Temple and Schur bounds for Fe₂Mn₂ as a triangle with a dangling site

Sites 1, 4 are Fe³⁺ (s = 5/2); sites 2, 3 are Mn²⁺ (s = 5/2). H = Σ J Sᵢ·Sⱼ over 4 bonds (model values, cm⁻¹):
J = 22 on 3–4
J = 20 on 1–3
J = 10 on 1–2
J = 2 on 2–3
Bound E(S), the lowest energy of total spin S, and find the ground state's spin.

Bounds are rounded outwards (lower ones down, upper ones up), and the squared elements w and the terms of Schur's sum are rounded up. Errors and differences come from the printed numbers.

With S(…) summing spins, H is H₀ = 20 S(1,4)·S₃ + 2 S(1,3,4)·S₂ plus V = 8 S₁·S₂ − 2 S₂·S₄ + 2 S₃·S₄. If S(1,4) and S(1,3,4) have spins a and b, H₀ has Kambe's levels ε = −10 a(a+1) + 9 b(b+1) + S(S+1) − 96.25. Piece by piece,
  8 S₁·S₂ ≥ −8×(5/2)×(5/2 + 1) = −70
  −2 S₂·S₄ ≥ −2×(5/2)×(5/2) = −12.5
  2 S₃·S₄ ≥ −2×(5/2)×(5/2 + 1) = −17.5
So V ≥ −70 − 12.5 − 17.5 = −100.

By Weyl, a sector's nth level is at least its nth ε − 100; ρ is this bound for n = 2. Its first Kambe state has ⟨H⟩ = η ≥ E, where each bond of V adds J × projection factors × the dot product of the groups it joins. V's squared elements w to other states follow from 6j symbols, and only nonzero ones are listed. Temple gives E ≥ η − Σw/(ρ − η) if η < ρ. The Schur complement gives E ≥ L if L < ρ and Σ w/(ε − 100 − L) ≤ η − L.

S = 0, 6 multiplets: (a, b) = (5, 5/2) at ε = −317.5, (4, 5/2) at −217.5, (3, 5/2) at −137.5, (2, 5/2) at −77.5, …
  η = −317.5 + 8×(6/7)×(−35/4) − 2×(6/7)×(−35/4) + 2×(1/2)×(−15) = −377.5, and ρ = −317.5.
  To (4, 5/2) at −217.5: w = (8 + 2 + 2)²×275/144 = 275
  Temple: E ≥ −377.5 − 275/60 ≥ −382.09.
  Schur: L = −381.78 works, as 275/64.28 ≤ 4.279 ≤ 4.28.

S = 1, 15 multiplets: (a, b) = (5, 5/2) at ε = −315.5, (4, 3/2) at −260.5, (5, 7/2) at −252.5, (4, 5/2) at −215.5, …
  η = −315.5 + 8×(6/7)×(−31/4) − 2×(6/7)×(−31/4) + 2×(1/2)×(−15) = −5185/14, between −370.358 and −370.357, and ρ = −360.5.
  To (4, 3/2) at −260.5: w = (8 + 2)²×77/54 < 142.6
  To (5, 7/2) at −252.5: w = (8 − 2)²×75/98 < 27.56
  To (4, 5/2) at −215.5: w = (31×8 + 31×2 + 35×2)²×11/7056 < 225.2
  To (4, 7/2) at −152.5: w = (8 + 2)²×25/2646 < 0.9449
  Temple: E ≥ −370.358 − 396.3049/9.857 ≥ −410.57.
  Schur: L = −381.52 works, as 142.6/21.02 + 27.56/29.02 + 225.2/66.02 + 0.9449/129.02 ≤ 6.785 + 0.95 + 3.412 + 0.008 = 11.155 ≤ 11.162.

S = 2, 21 multiplets: (a, b) = (5, 5/2) at ε = −311.5, (4, 3/2) at −256.5, (5, 7/2) at −248.5, (4, 5/2) at −211.5, …
  η = −311.5 + 8×(6/7)×(−23/4) − 2×(6/7)×(−23/4) + 2×(1/2)×(−15) = −4985/14, between −356.072 and −356.071, and ρ = −356.5.
  To (4, 3/2) at −256.5: w = (8 + 2)²×11/3 < 366.7
  To (5, 7/2) at −248.5: w = (8 − 2)²×405/196 < 74.39
  To (4, 5/2) at −211.5: w = (23×8 + 23×2 + 35×2)²×11/7056 < 140.4
  To (4, 7/2) at −148.5: w = (8 + 2)²×5/196 < 2.552
  Temple fails, as η ≥ ρ.
  Schur: L = −377.89 works, as 366.7/21.39 + 74.39/29.39 + 140.4/66.39 + 2.552/129.39 ≤ 17.144 + 2.532 + 2.115 + 0.02 = 21.811 ≤ 21.818.

S = 3, 24 multiplets: (a, b) = (5, 5/2) at ε = −305.5, (4, 3/2) at −250.5, (5, 7/2) at −242.5, (4, 5/2) at −205.5, …
  η = −305.5 + 8×(6/7)×(−11/4) − 2×(6/7)×(−11/4) + 2×(1/2)×(−15) = −4685/14, between −334.643 and −334.642, and ρ = −350.5.
  To (4, 3/2) at −250.5: w = (8 + 2)²×11/2 = 550
  To (5, 7/2) at −242.5: w = (8 − 2)²×675/196 < 124
  To (4, 5/2) at −205.5: w = (11×8 + 11×2 + 35×2)²×11/7056 < 50.52
  To (4, 7/2) at −142.5: w = (8 + 2)²×25/588 < 4.252
  Temple fails, as η ≥ ρ.
  Schur: L = −369.32 works, as 550/18.82 + 124/26.82 + 50.52/63.82 + 4.252/126.82 ≤ 29.225 + 4.624 + 0.792 + 0.034 = 34.675 ≤ 34.677.

Diagonalization certifies −379.83002 ≤ E(0) ≤ −379.83001. Errors from that upper end, relative to η − E ≈ −377.5 + 379.83001 = 2.33001, with Schur and Ritz keeping the lowest Kambe states exactly:
  Weyl: ≥ −417.5 (1617%)
  Temple: ≥ −382.09 (97.0%)
  1 state: ≥ −381.78 (84%), ≤ −377.5 (100%)
  2 states: ≥ −379.872 (1.8%), ≤ −379.749 (3.5%)
  3 states: ≥ −379.83097 (0.041%), ≤ −379.8277 (0.099%)
Second-order perturbation theory, −377.5 − 275/100 ≈ −380.25, is too low by 18% of η − E.

For other spins Weyl gives E(4) ≥ −397.5 from (5, 5/2), E(5) ≥ −387.5 from (5, 5/2), E(6) ≥ −312.5 from (5, 7/2), and no less for the rest. Schur improves that to E(4) ≥ −354.85 and E(5) ≥ −326.76. That leaves S = 0 and 1 open. With every sector diagonalized, E(0) ≤ −379.83001 and any other spin has E ≥ −374.508, so 0 is lowest, by at least 5.32201 cm⁻¹.